Charge transfer with three strictly correlated electrons on 6 sites of a diamond lattice

A finite lattice model has three electrons, at most one per site. With coordinates in units of 1/√3, the sites are A (1,2,0), B (2,1,1), C (0,3,1), D (1,0,2), E (1,4,2), F (2,3,3). The softened Coulomb pair energy 200/√(r² + 1) is rounded to w = 141, 104, 93, 79 at squared distances r² = 1, 8/3, 11/3, 16/3. For 0 ≤ x ≤ 1 the mean occupations are ρ = A 0.6, B 1 − x, C 0.7, D 0.3, E x, F 0.4. A plan is a mixture of configurations (lists of occupied sites) with these means, and V(x) is the least mean repulsion of any plan.

The pair energies are
    B   C   D   E   F
A 141 141 104 104  93
B     104 141  93 104
C          93 141 104
D              79  93
E                 141

Lower bounds. For a potential u on the sites, let c be the least of repulsion minus summed u over the 20 configurations. Averaging over a plan gives V(x) ≥ c + Σ u_i ρ_i(x), a line of slope u_E − u_B. Each u below is optimal at the stated x, and a configuration that attains c is in brackets.
1. At x = 0, u = (74, 77, 48, 26, 0, 0) has c = 386 − 199 = 187 (ABC) and Σuρ = 162.8 − 77x, so V ≥ 349.8 − 77x.
2. At x = 1, u = (73, 25, 121, 0, 121, 73) has c = 386 − 315 = 71 (ACE) and Σuρ = 182.7 + 96x, so V ≥ 253.7 + 96x.
3. Lines 1 and 2 cross at x ≈ 0.56, where u = (74, 48, 77, 0, 26, 0) has c = 386 − 199 = 187 (ABC) and Σuρ = 146.3 − 22x, so V ≥ 333.3 − 22x.
4. Lines 2 and 3 cross at x ≈ 0.67, where u = (51, 25, 77, 0, 77, 51) has c = 338 − 179 = 159 (ACF) and Σuρ = 129.9 + 52x, so V ≥ 288.9 + 52x.
5. Lines 2 and 4 cross at x = 0.8, where u = (73, 25, 99, 0, 99, 51) has c = 386 − 271 = 115 (ACE) and Σuρ = 158.5 + 74x, so V ≥ 273.5 + 74x.

Upper bounds. At both ends, and wherever the highest line changes, a plan attains it:
x = 0: 0.3 ABC + 0.3 ABF + 0.3 BCD + 0.1 BCF costs 0.3·386 + 0.3·338 + 0.3·338 + 0.1·312 = 349.8.
Lines 1 and 3, x = 16.5/55 = 0.3: 0.4 BCF + 0.3 ABC + 0.3 ADE costs 0.4·312 + 0.3·386 + 0.3·287 = 326.7.
Lines 3 and 4, x = 44.4/74 = 0.6: 0.3 ACF + 0.3 ADE + 0.3 BCE + 0.1 BCF costs 0.3·338 + 0.3·287 + 0.3·338 + 0.1·312 = 320.1.
Lines 4 and 5, x = 15.4/22 = 0.7: 0.3 ACF + 0.3 BCE + 0.2 ADE + 0.1 AEF + 0.1 CDE costs 0.3·338 + 0.3·338 + 0.2·287 + 0.1·338 + 0.1·313 = 325.3.
Lines 5 and 2, x = 19.8/22 = 0.9: 0.3 AEF + 0.3 CDE + 0.2 ACE + 0.1 ACF + 0.1 BCE costs 0.3·338 + 0.3·313 + 0.2·386 + 0.1·338 + 0.1·338 = 340.1.
x = 1: 0.3 ACE + 0.3 AEF + 0.3 CDE + 0.1 CEF costs 0.3·386 + 0.3·338 + 0.3·313 + 0.1·386 = 349.7.
Mixing neighbouring plans attains it in between, so V is exact throughout. Its greatest sag below its end-to-end chord is 29.64, and relative to that the largest gap was 47% with 2 lines, 19% with 3 and 7.4% with 4.

At a kink two potentials are optimal, so their difference stops a combination of counts n from fluctuating:
x | slope | in every optimal plan
0.3 | −77 → −22 | 29n(C) + 26n(E) − 26n(D) − 29n(B) = 0, and also n(BD) = 1
0.6 | −22 → 52 | 74n(EF) + 23n(CD) = 97
0.7 | 52 → 74 | n(ACE) = 2
0.9 | 74 → 96 | n(CEF) = 2
For any bias b between −22 and 52, V(x) − bx is least at x = 0.6.